Weighted clusters for the SU(3) Heisenberg model on the martini lattice with the short diagonals of its nonagons, J = (1, 1, 1, 1)

SU(3) spins, each with three colours, sit on the infinite martini lattice with the short diagonals of its nonagons. Its 2D cell has four sites (A, B1 to B3), and B1(0,1) is B1 shifted by (0,1) cells. Each cell's 15 bonds form four symmetry classes:
class 1, J₁ = 1: B1–B2, B1–B3, B2–B3 (making triangles)
class 2, J₂ = 1: A–B1(0,1), A–B2(1,0), A–B3 (making three-arm stars)
class 3, J₃ = 1: B1–B2(1,−1), B1–B3(0,−1), B2–B3(−1,0) (short diagonals, making triangles)
class 4, J₄ = 1: A–B1, A–B1(1,0), A–B2, A–B2(0,1), A–B3(1,0), A–B3(0,1) (short diagonals, making a connected net)
H = Σ J Pᵢⱼ counts each bond once. Pᵢⱼ swaps two sites' colours. Bound the ground-state energy per site, e.

Bounds are rounded outwards (lower ones down, upper ones up). Gaps and percentages come from the printed numbers.

Let p₁, p₂, p₃, p₄ be the means of ⟨P⟩ over each class. Then e = 0.75 p₁ + 0.75 p₂ + 0.75 p₃ + 1.5 p₄. The contents of Young diagrams with at most three rows show 2p₁ + p₂ + 2p₃ + 2p₄ ≥ −2 on a seven-arm star (B1, A, B2, B3, A(−1,0), A(0,−1), B3(0,−1), B2(1,−1)) and 3p₂ + 6p₄ ≥ −2 on a nine-arm star. Multiplying by 0.375 and 0.125 and summing gives e ≥ −1.0000.

Any state bounds e from above. These repeat a unit along the given cell vectors, perhaps with commuting or disjoint gates on top, so that interval arithmetic can evaluate them on the infinite lattice.
optimized unit | repeated by | e ≤
24 unentangled spins | (3,−6) (1,0) | 0.3645
two 10-site clusters | (2,−3) (1,1) | −0.1492
two 10-site clusters joined by six 3-site and one 2-site gate | (2,−3) (1,1) | −0.1897

For Anderson's cluster bound, spread one cell's total couplings, 3 for p₁, 3 for p₂, 3 for p₃ and 6 for p₄, over the matching terms in a cluster, to make an operator W. Averaged over its symmetry copies, ⟨W⟩ = 4e in the ground state, so e ≥ λ/4 for its lowest eigenvalue λ. The weights can be tuned, and other terms added with weights that cancel over equivalent places, since neither changes that average. These are five of 38 clusters tried with tuned weights, each the best trade-off of bound and simplicity in its size range, except IV, picked as a weaker contrast:
I, a triangle with three of its eleven neighbours: A, B1, B3, B2, A(0,−1), B2(1,0)
II, B1 with its seven neighbours: B1, A(0,−1), B2, B3, A, A(−1,0), B3(0,−1), B2(1,−1)
III, a triangle with six of its eleven neighbours: A, B1, B3, B2, B2(1,0), B1(0,1), A(0,−1), A(−1,0), B2(1,−1)
IV, a class-3 bond with five of its ten neighbours and two further sites: B1, B2(1,−1), A(0,−1), B3, B3(1,−1), A, A(1,−1), B1(1,0), B2(1,0)
V, a triangle with eight of its eleven neighbours: A, B1, B3, B2, B2(1,0), B1(0,1), A(0,−1), A(−1,0), B2(1,−1), B3(0,−1), B1(1,0)

The table has certified lower bounds on e, with the number of free weights in brackets. The gap is from a row's best bound to the best trial state's energy, relative to 1.4397, that state's depth below the infinite-temperature energy 1.25.
cluster | sites | bonds by class | equal weights | tuned weights | added pair terms | added three-site terms | gap | seconds
I | 6 | 3+3+1+4 | −1.8950 | −1.5103 (7) | none free | −1.4987 (12) | 91% | 0.3
II | 8 | 3+5+3+6 | −1.1589 | −0.8511 (6) | −0.8443 (7) | −0.8187 (14) | 44% | 1
III | 9 | 3+6+4+6 | −1.2307 | −0.8504 (15) | −0.8406 (25) | −0.8145 (74) | 43% | 6
IV | 9 | 3+6+3+6 | −1.7303 | none free | none free | none free | 107% | 0.1
V | 11 | 4+7+6+7 | −1.1509 | −0.8137 (20) | −0.7973 (41) | not run | 42% | 24
On V, tuned weights close 35% of the gap from −1.1509 and added pair terms 1.7%. The 8 sites of II beat the 9 of IV by 0.9116.

Number the sites of II from 1 to 8. Each row's terms share its weight evenly.
for | terms | equal weight | mean in a ground state of that W | tuned weight
p₁ | 1–3, 1–4 | 2 | −0.228 | 2.49
p₁ | 3–4 | 1 | 0.316 | 0.51
p₂ | 1–2 | 0.6 | 0.861 | 1.397
p₂ | 2–7, 2–8 | 1.2 | −0.381 | 0.752
p₂ | 3–6, 4–5 | 1.2 | 0.516 | 0.851
p₃ | 1–7, 1–8 | 2 | −0.291 | 2.712
p₃ | 7–8 | 1 | −1.000 | 0.288
p₄ | 1–5, 1–6 | 2 | −0.410 | 3.706
p₄ | 2–3, 2–4 | 2 | −0.494 | 1.225
p₄ | 3–5, 4–6 | 2 | −0.892 | 1.069
Equal weights let p₂ be −0.381 on 2–7 but 0.861 on the equivalent 1–2. Tuning gives these two terms the weights 0.38 and 1.4, and both means become 0.011 in a mixture of the tuned W's lowest states. For the Young diagrams [3,3,2], [4,3,1], [4,2,2], [5,2,1], [6,1,1], W's lowest levels are −3.4048, −3.4045, −3.2557, −2.8178, −1.1278, and no other sector goes below the least of them. With these rounded weights, interval Cholesky factorization proves W ≥ −3.4048, so e ≥ −0.8512. The table's −0.8511 comes from a separate certificate, with the weights tuned to seven decimals.

That optimum still tells apart operators that the lattice makes equivalent. Added terms equalize the set below.
added terms | mean beforehand | weight
P on 2–5, 2–6 | 0.794 | 0.325
P on 5–6 | 0.646 | −0.325
The ten earlier weights are now 2.438, 0.562, 1.641, 0.741, 0.618, 2.638, 0.362, 4.108, 1.057, 0.835. With this rounding, W ≥ −3.3777, so e ≥ −0.8445, a gain of 0.0067. The table's −0.8443 comes from a separate certificate, with the weights tuned to seven decimals.

The best lower bound is the table's entry for V with added pair terms, whose certificate isn't printed. So −0.7973 ≤ e ≤ −0.1897, which is 0.5542 to 1.1618 below the unentangled state's 0.3645.
uncertified mean | optimum of cluster V | best trial state | difference × coefficient in e
p₁ | 0.0262 | −0.2313 | −0.1931
p₂ | 0.0265 | 0.0143 | −0.0092
p₃ | −0.2762 | −0.0790 | 0.1479
p₄ | −0.4198 | 0.0215 | 0.6620
The last column adds up to 0.6076, which is cluster V's gap.

Retuning cluster III, without added terms, at other values of J₄ gives these bounds, beside its uncertified means:
J₄ | e ≥ | p₁ | p₂ | p₃ | p₄
0.25 | −0.6401 | −0.45 | −0.44 | −0.11 | 0.29
0.5 | −0.6031 | −0.20 | −0.23 | −0.29 | −0.08
0.75 | −0.6938 | 0.01 | −0.06 | −0.30 | −0.38
1.25 | −1.0258 | 0.05 | 0.07 | −0.27 | −0.49
1.5 | −1.2161 | 0.07 | 0.15 | −0.24 | −0.53
2 | −1.6801 | 0.05 | 0.42 | −0.01 | −0.68
Used as a trial state at another J₄, the original ground state has energy e + (1.5 p₄)(J₄ − 1), which can't be below that row's bound. Since e ≤ −0.1897, J₄ = 2 gives p₄ ≥ (−1.6801 + 0.1897)/1.5 ≥ −0.994 and J₄ = 0.25 gives p₄ ≤ (−0.6401 + 0.1897)/(−1.125) ≤ 0.401.